Weighted clusters for the spin-1 Heisenberg model on the J₁–J₂ triangular lattice, J = (1, 0.2)

Spins 1 sit on the infinite J₁–J₂ triangular lattice. Its 2D cell has one site (A), and A(1,0) is A shifted by (1,0) cells. Each cell's six bonds form two symmetry classes:
class 1, J₁ = 1: A–A(1,0), A–A(0,1), A–A(1,−1) (first neighbours, making a connected net)
class 2, J₂ = 0.2: A–A(1,1), A–A(2,−1), A–A(1,−2) (second neighbours, making separate nets)
H = Σ J Sᵢ·Sⱼ counts each bond once, with ħ = 1. Bound the ground-state energy per site, e.

Bounds are rounded outwards (lower ones down, upper ones up), and a tiny safety margin can shift even round values. Unless stated otherwise, gaps and percentages come from the printed numbers.

Let c₁, c₂ be the means of ⟨S·S⟩ over each class. Then e = 3c₁ + 0.6 c₂. Adding angular momenta shows 5c₁ + c₂ ≥ −4 on a tetrahedron (A, A(1,0), A(0,1), A(1,1)). Multiplying by 0.6 gives e ≥ −2.4000.

Any state bounds e from above. These repeat a unit along the given cell vectors, perhaps with commuting or disjoint gates on top, so that interval arithmetic can evaluate them on the infinite lattice.
optimized unit | repeated by | e ≤
two unentangled spins | (1,0) (1,−2) | −1.2 + 10⁻⁶
two spins with 12 commuting gates exp(−iθSᶻSᶻ), one a bond, in local axes | (1,0) (1,−2) | −1.5008
one 10-site cluster | (4,−2) (1,2) | −1.4633
one 10-site cluster joined by three 3-site gates | (4,−2) (1,2) | −1.5555

For Anderson's cluster bound, spread one cell's total couplings, 3 for c₁ and 0.6 for c₂, over the matching terms in a cluster, to make an operator W. Averaged over its symmetry copies, ⟨W⟩ = e in the ground state, so e ≥ λ for its lowest eigenvalue λ. The weights can be tuned, and other terms added with weights that cancel over equivalent places, since neither changes that average. These are six of 42 clusters tried with tuned weights, each the best trade-off of bound and simplicity in its size range, except III, picked as a weaker contrast:
I, a tetrahedron: A, A(1,0), A(0,1), A(1,1)
II, a class-1 triangle with two of its 18 neighbours: A, A(1,0), A(0,1), A(1,1), A(1,−1)
III, a class-2 triangle with three of its 22 neighbours: A, A(1,1), A(−1,2), A(1,0), A(−1,1), A(0,2)
IV, A with six of its twelve neighbours: A, A(1,0), A(−1,0), A(0,1), A(0,−1), A(1,−1), A(−1,1)
V, a class-1 triangle with five of its 18 neighbours: A, A(1,0), A(0,1), A(−1,1), A(1,1), A(1,−1), A(2,0), A(2,−1)
VI, a class-1 triangle with seven of its 18 neighbours: A, A(1,0), A(0,1), A(−1,1), A(1,1), A(1,−1), A(2,0), A(2,−1), A(0,−1), A(0,2)

The table has certified lower bounds on e, with the number of free weights in brackets. The gap is from a row's best bound to the best trial state's energy, relative to that energy's magnitude, 1.5555.
cluster | sites | bonds by class | equal weights | tuned weights | added pair terms | added four-site terms | gap | seconds
I | 4 | 5+1 | −2.4001 | −2.4001 (1) | −2.4001 (2) | none free | 54% | 0.1
II | 5 | 7+2 | −2.4326 | −2.0723 (3) | −2.0686 (6) | −2.0651 (7) | 33% | 0.2
III | 6 | 6+6 | −3.8189 | none free | none free | none free | 146% | 0.1
IV | 7 | 12+6 | −2.0247 | −1.8095 (1) | −1.8080 (2) | none free | 16% | 0.4
V | 8 | 14+7 | −2.1355 | −1.7797 (10) | −1.7740 (24) | −1.7542 (87) | 13% | 8
VI | 10 | 18+11 | −2.1021 | −1.7334 (14) | −1.7245 (40) | not run | 11% | 41
On VI, tuned weights close 67% of the gap from −2.1021 and added pair terms 1.6%. The 5 sites of II beat the 6 of III by 1.7538.

Number the sites of VI from 1 to 10. Each row's terms share its weight evenly.
for | terms | equal weight | mean in a ground state of that W | tuned weight
c₁ | 1–2, 2–3 | 1/3 | −0.801 | 0.6634
c₁ | 1–3 | 1/6 | −0.003 | 0.1836
c₁ | 1–4, 3–4 | 1/3 | −1.097 | 0.1594
c₁ | 1–6, 3–5 | 1/3 | 0.201 | 0.3274
c₁ | 1–9, 3–10 | 1/3 | −0.732 | 0.1394
c₁ | 2–5, 2–6 | 1/3 | −0.085 | 0.5865
c₁ | 2–7, 2–8 | 1/3 | −0.488 | 0.508
c₁ | 5–7, 6–8 | 1/3 | −1.192 | 0.2176
c₁ | 5–10, 6–9 | 1/3 | −1.487 | 0.1281
c₁ | 7–8 | 1/6 | −1.029 | 0.0866
c₂ | 1–5, 3–6 | 6/55 | −0.597 | 0.1313
c₂ | 1–8, 3–7 | 6/55 | −0.289 | 0.113
c₂ | 2–4 | 3/55 | 0.598 | 0.0989
c₂ | 2–9, 2–10 | 6/55 | 0.076 | 0.1696
c₂ | 4–9, 4–10 | 6/55 | −0.292 | −0.0139
c₂ | 5–8, 6–7 | 6/55 | 0.472 | 0.1011
Equal weights let c₁ be −1.487 on 5–10 but 0.201 on the equivalent 1–6. Tuning gives these two terms the weights 0.064 and 0.16, and both means become −0.546 in a mixture of the tuned W's lowest states. For total Sᶻ = 0, 1, 2, 3, 4, W's lowest levels are −1.7334, −1.7334, −1.7334, −1.7333, −1.7176, and no other sector goes below the least of them. With these rounded weights, interval Cholesky factorization proves W ≥ −1.7334, so e ≥ −1.7334.

That optimum still tells apart operators that the lattice makes equivalent. Added terms equalize the sets (a), (b) and (c) in turn, each the best of up to four tried, using 15 of the 26 further free weights.
set | added terms | mean just before its turn | weight
(a) | S·S on 1–7, 3–8 | 0.787 | −0.0977
(a) | S·S on 1–10, 3–9 | 0.786 | −0.0032
(a) | S·S on 4–5, 4–6 | 0.819 | 0.0369
(a) | S·S on 5–6 | 0.794 | −0.0191
(a) | S·S on 7–10, 8–9 | 0.872 | 0.0831
(b) | (S·S)² on 1–2, 2–3 | 1.817 | 0.015
(b) | (S·S)² on 1–3 | 1.857 | 0.0132
(b) | (S·S)² on 1–4, 3–4 | 1.767 | −0.0064
(b) | (S·S)² on 1–6, 3–5 | 1.832 | 0.014
(b) | (S·S)² on 1–9, 3–10 | 1.825 | 0.0021
(b) | (S·S)² on 2–5, 2–6 | 1.817 | −0.0106
(b) | (S·S)² on 2–7, 2–8 | 1.744 | −0.0464
(b) | (S·S)² on 5–7, 6–8 | 1.803 | 0.0119
(b) | (S·S)² on 5–10, 6–9 | 1.803 | −0.0013
(b) | (S·S)² on 7–8 | 1.961 | 0.0085
(c) | S·S on 4–7, 4–8 | −0.311 | −0.0195
(c) | S·S on 5–9, 6–10 | −0.293 | 0.0044
(c) | S·S on 7–9, 8–10 | −0.247 | 0.0151
The 16 earlier weights are now 0.6963, 0.2212, 0.1792, 0.3533, 0.1474, 0.5526, 0.4109, 0.2183, 0.1385, 0.0823, 0.1227, 0.0901, 0.1052, 0.2229, 0.004, 0.0551. With this rounding, W ≥ −1.7250, so e ≥ −1.7250, a gain of 0.0084. With unrounded weights, the three steps bring 59%, 35% and 6% of the gain. The table's −1.7245 comes from a separate certificate, with all 40 free weights tuned to seven decimals.

The best lower bound is the table's entry for VI with added pair terms, whose certificate isn't printed. So −1.7245 ≤ e ≤ −1.5555, which is 0.3555 to 0.5245 below the unentangled state's −1.2.
uncertified mean | optimum of cluster VI | best trial state | difference × coefficient in e
c₁ | −0.5442 | −0.4815 | 0.1881
c₂ | −0.1533 | −0.1852 | −0.0191
The last column adds up to 0.1690, which is cluster VI's gap.

Retuning cluster V, without added terms, at other values of J₂ gives these bounds, beside its uncertified means:
J₂ | e ≥ | c₁ | c₂
−0.4 | −3.2125 | −0.67 | 0.99
−0.2 | −2.6188 | −0.68 | 0.98
0 | −2.0378 | −0.68 | 0.94
0.4 | −2.0495 | −0.46 | −0.56
0.6 | −2.4266 | −0.40 | −0.69
1 | −3.3490 | −0.31 | −0.81
Used as a trial state at another J₂, the original ground state has energy e + (3c₂)(J₂ − 0.2), which can't be below that row's bound. Since e ≤ −1.5555, J₂ = 0.6 gives c₂ ≥ (−2.4266 + 1.5555)/1.2 ≥ −0.726 and J₂ = 0 gives c₂ ≤ (−2.0378 + 1.5555)/(−0.6) ≤ 0.804.